Keeping one direction of a positive remainder for a sextic potential on the line

(a) A particle on the line has H = −d²/dx² + V with V = 2x⁶ − x⁴/4 − x²/4 (ħ²/2m = 1). E₀ is its lowest energy among odd states. Compare V with a solvable potential, then improve that bound by the Cauchy–Schwarz inequality.
(b) As in (a), with V = 2x⁶ − x⁴/4 − 2x².

Bounds are rounded outwards (lower ones down, upper ones up). Percentages come from the rounded numbers as printed.

(a) Writing ψ = xf(|x|) makes f a radial function in 3 dimensions, with ∇²f = f″ + 2f′/x and weight x². Below, x stands for |x|.

With the harmonic potential V₀ = 9x², H₀ has levels eₙ = 3(4n + 3). It has φ = e^(−3x²/2) at energy e₀ = 9 and a gap Δ = 12 above it. The remainder P = V − V₀ + 65/8 is nonnegative,
  V − V₀ + 65/8 = 2x⁶ − x⁴/4 − 37x²/4 + 65/8 = (x² − 5/4)²(2x² + 15/4) + (x² − 3/2)² + 1/64 ≥ 0
and dropping it gives E₀ ≥ 9 − 65/8 = 7/8.

Keep instead P ≥ |Pφ⟩⟨Pφ|/⟨P⟩ and H₀ ≥ e₀ + Δ(1 − |φ⟩⟨φ|). Their sum exceeds e₀ by at least the lower eigenvalue δ of a 2 × 2 matrix on the span of φ and Pφ, with trace Δ + ⟨P²⟩/⟨P⟩ and determinant Δ⟨P⟩. Averaging over the normalized φ², ⟨xⁿ⁺²⟩/⟨xⁿ⟩ = (n + 3)/6, so ⟨x²⟩ = 1/2, ⟨x⁴⟩ = 5/12, ⟨x⁶⟩ = 35/72, ⟨x⁸⟩ = 35/48, ⟨x¹⁰⟩ = 385/288 and ⟨x¹²⟩ = 5005/1728. Then
  ⟨P⟩ = ⟨2x⁶ − x⁴/4 − 37x²/4 + 65/8⟩ = 35/36 − 5/48 − 37/8 + 65/8 = 629/144
  ⟨P²⟩ = ⟨4x¹² − x¹⁰ − 591x⁸/16 + 297x⁶/8 + 163x⁴/2 − 2405x²/16 + 4225/64⟩ = 5005/432 − 385/288 − 6895/256 + 1155/64 + 815/24 − 2405/32 + 4225/64 = 180955/6912
  trace = 12 + (180955/6912)/(629/144) = 543259/30192 and determinant = 629/12
so E₀ ≥ 7/8 + δ = 7/8 + 543259/60384 − √((543259/60384)² − 629/12) > 4.530. From above, φ itself gives E₀ ≤ 7/8 + 629/144 = 755/144 < 5.244.

Take f = (1 + x²)φ with φ = e^(−7x²/4), so that f′/φ = −7x³/2 − 3x/2. Averaging over the normalized φ², ⟨xⁿ⁺²⟩/⟨xⁿ⟩ = (n + 3)/7, so ⟨x²⟩ = 3/7, ⟨x⁴⟩ = 15/49, ⟨x⁶⟩ = 15/49, ⟨x⁸⟩ = 135/343 and ⟨x¹⁰⟩ = 1485/2401. Then
  norm = ⟨x⁴ + 2x² + 1⟩ = 15/49 + 6/7 + 1 = 106/49
  kinetic = ⟨49x⁶/4 + 21x⁴/2 + 9x²/4⟩ = 15/4 + 45/14 + 27/28 = 111/14
  potential = ⟨2x¹⁰ + 15x⁸/4 + 5x⁶/4 − 3x⁴/4 − x²/4⟩ = 2970/2401 + 2025/1372 + 75/196 − 45/196 − 3/28 = 6624/2401
and E₀ ≤ (111/14 + 6624/2401)/(106/49) = 51321/10388 < 4.941.

So 4.530 ≤ E₀ ≤ 4.941, a gap of 8.4% of the height above the bottom of the well (4.91). Numerically (uncertified) E₀ ≈ 4.8643. On the same scale the lower bounds 0.875 and 4.530 miss it by 81% and 6.8%, and the upper bounds 5.244 and 4.941 by 7.7% and 1.6%. The projection recovers 92% of what dropping P lost.

(b) With the harmonic potential V₀ = 9x², H₀ has levels eₙ = 3(4n + 3). It has φ = e^(−3x²/2) at energy e₀ = 9 and a gap Δ = 12 above it. The remainder P = V − V₀ + 21/2 is nonnegative,
  V − V₀ + 21/2 = 2x⁶ − x⁴/4 − 11x² + 21/2 = (x² − 7/5)²(2x² + 107/20) + 3x²/50 + 7/500 ≥ 0
and dropping it gives E₀ ≥ 9 − 21/2 = −3/2.

Averaging over the normalized φ², ⟨xⁿ⁺²⟩/⟨xⁿ⟩ = (n + 3)/6, so ⟨x²⟩ = 1/2, ⟨x⁴⟩ = 5/12, ⟨x⁶⟩ = 35/72, ⟨x⁸⟩ = 35/48, ⟨x¹⁰⟩ = 385/288 and ⟨x¹²⟩ = 5005/1728. Then
  ⟨P⟩ = ⟨2x⁶ − x⁴/4 − 11x² + 21/2⟩ = 35/36 − 5/48 − 11/2 + 21/2 = 845/144
  ⟨P²⟩ = ⟨4x¹² − x¹⁰ − 703x⁸/16 + 95x⁶/2 + 463x⁴/4 − 231x² + 441/4⟩ = 5005/432 − 385/288 − 24605/768 + 3325/144 + 2315/48 − 231/2 + 441/4 = 306067/6912
  trace = 12 + (306067/6912)/(845/144) = 792787/40560 and determinant = 845/12
so E₀ ≥ −3/2 + δ = −3/2 + 792787/81120 − √((792787/81120)² − 845/12) > 3.26. From above, φ itself gives E₀ ≤ −3/2 + 845/144 = 629/144 < 4.37.

Take f = (1 + 2x²)φ with φ = e^(−2x²), so that f′/φ = −8x³. Averaging over the normalized φ², ⟨xⁿ⁺²⟩/⟨xⁿ⟩ = (n + 3)/8, so ⟨x²⟩ = 3/8, ⟨x⁴⟩ = 15/64, ⟨x⁶⟩ = 105/512, ⟨x⁸⟩ = 945/4096 and ⟨x¹⁰⟩ = 10395/32768. Then
  norm = ⟨4x⁴ + 4x² + 1⟩ = 15/16 + 3/2 + 1 = 55/16
  kinetic = ⟨64x⁶⟩ = 105/8
  potential = ⟨8x¹⁰ + 7x⁸ − 7x⁶ − 33x⁴/4 − 2x²⟩ = 10395/4096 + 6615/4096 − 735/512 − 495/256 − 3/4 = 69/2048
and E₀ ≤ (105/8 + 69/2048)/(55/16) = 26949/7040 < 3.83.

So 3.26 ≤ E₀ ≤ 3.83, a gap of 12% of the height above the bottom of the well (4.58). Numerically (uncertified) E₀ ≈ 3.722. On the same scale the lower bounds −1.50 and 3.26 miss it by 114% and 10%, and the upper bounds 4.37 and 3.83 by 14% and 2.4%. The projection recovers 91% of what dropping P lost.